Three different atoms in a one-dimensional trap

Atoms A, B and C of masses 3, 1 and 4 move on a continuous line, each in a harmonic trap with ħ = ω = 1. Pairs repel by gδ(x − x′), with g(AB) = 3, g(AC) = 2 and g(BC) = 2. E is the second level of odd parity of the internal motion, without the centre of mass's ½.

Bounds are rounded outwards (lower ones down, upper ones up). Gaps come from the printed numbers.

In mass-scaled coordinates this is a plane oscillator, where a pair of reduced mass μ makes a δ line of strength γ = g√μ: 3√(3/4) = 2.5981 for AB, 2√(12/7) = 2.6186 for AC and 2√(4/5) = 1.7889 for BC. Each ordering fills a wedge of angle φ, with cos²φ = (3/4) × (12/7)/3² = 1/7 (67.792°) for BAC, cos²φ = (3/4) × (4/5)/1² = 3/5 (39.232°) for ABC and cos²φ = (12/7) × (4/5)/4² = 3/35 (72.976°) for ACB. Free levels are 2, 2, 4, 4, 4, 4, 6, 6, …, and hard cores on all three pairs give 1 + 180°/67.792° in BAC, so 2 ≤ E ≤ 3.656.

In the free states with (1, 0) and (0, 1) quanta along and across AB, √π V = 2.5981 × [[1, 0], [0, 0]] + 2.6186 × [[1/7, 0.3499], [0.3499, 6/7]] + 1.7889 × [[3/5, −0.4899], [−0.4899, 2/5]] ≈ [[4.046, 0.040], [0.040, 2.960]], with eigenvalues 2.959 and 4.047, so first order estimates 2 + 4.047/√π = 4.283, beyond even the hard-core value.

Weinstein weakens each line by letting it act on only n Hermite modes. With G their free resolvent, each negative eigenvalue of 1/γ + G(ε) is a level lifted above ε. Take ε = 3.1 and the mode x exp(−x²/2), which leaves 1.6 for the motion across. On one line G = Γ(−0.55)/2Γ(−0.05) = 0.0867. Between lines whose directions differ by θ, √π G = Σⱼ C(2j, j) 4⁻ʲ cos²ʲ⁻¹θ (cos²θ − 2j sin²θ)/(2j + 2 − ε):
AB and AC, θ = 67.792°: √(1/7) × [−1/1.1 − (11/14)/0.9 − (69/392)/2.9 − (25/784)/4.9 − 0.00535/6.9 + …], so the whole series gives G = −0.3945
AB and BC, θ = 39.232°: √(3/5) × [−1/1.1 − (1/10)/0.9 − (9/40)/2.9 − (81/400)/4.9 − (2457/16000)/6.9 + …], so G = −0.5197
AC and BC, θ = 180° − 72.976°: −√(3/35) × [−1/1.1 − (61/70)/0.9 − (45/392)/2.9 − (243/19600)/4.9 − 0.00124/6.9 + …], so G = 0.3171.
On AB, AC and BC, 1/γ + G = [[0.3849 + 0.0867, −0.3945, −0.5197], [−0.3945, 0.3819 + 0.0867, 0.3171], [−0.5197, 0.3171, 0.5590 + 0.0867]], with eigenvalues −0.0056, 0.228 and 1.36. Of two free levels under 3.1, one can stay, so E ≥ 3.1. At 3.15, [[0.515, −0.397, −0.506], [−0.397, 0.511, 0.320], [−0.506, 0.320, 0.689]] lifts zero of two, too few.

Rayleigh–Ritz with polynomials in each wedge's polar coordinates gives upper bounds. Gaps are relative to the shift from 2, about 1.15.
n | trial functions | lower | upper | gap | time
1 | 6 | 3.10 | 3.53 | 37% | 80 ms
2 | 18 | 3.1448 | 3.1541 | 0.81% | 0.11 s
4 | 60 | 3.14732 | 3.14765 | 0.029% | 0.12 s
8 | 126 | 3.147592 | 3.147636 | 0.0038% | 0.19 s
16 | 270 | 3.1476288 | 3.1476355 | 0.00058% | 0.29 s
32 | 432 | 3.1476343 | 3.1476355 | 0.00010% | 0.92 s
So 3.1476343 ≤ E ≤ 3.1476355. Eight modes give 2.867 without AB (whose trial ⟨V⟩ is 0.269), 3.107 without AC (whose trial ⟨V⟩ is 0.054) and 3.038 without BC (whose trial ⟨V⟩ is 0.129).

The same methods enclose the other low levels of this symmetry.
level | free | bounds (lower at n = 8) | all cores hard
lowest | 2 | [2.862714, 2.862736] | 1 + 180°/72.976° ≈ 3.467 in ACB
third | 4 | [4.454127, 4.454137] | 3 + 180°/72.976° ≈ 5.467 in ACB
fourth | 4 | [4.785056, 4.785125] | 1 + 180°/39.232° ≈ 5.588 in ABC
fifth | 4 | [5.08274, 5.08291] | 3 + 180°/67.792° ≈ 5.655 in BAC
sixth | 4 | [5.179703, 5.179706] | 1 + 360°/72.976° ≈ 5.933 in ACB

Scaling all couplings:
g(AB), g(AC), g(BC) | lower at n = 16 | upper
0.3, 0.2, 0.2 | 2.2123656 | 2.2123658
1.5, 1, 1 | 2.7969958 | 2.7969990
6, 4, 4 | 3.3919978 | 3.3920061
30, 20, 20 | 3.5971790 | 3.5971888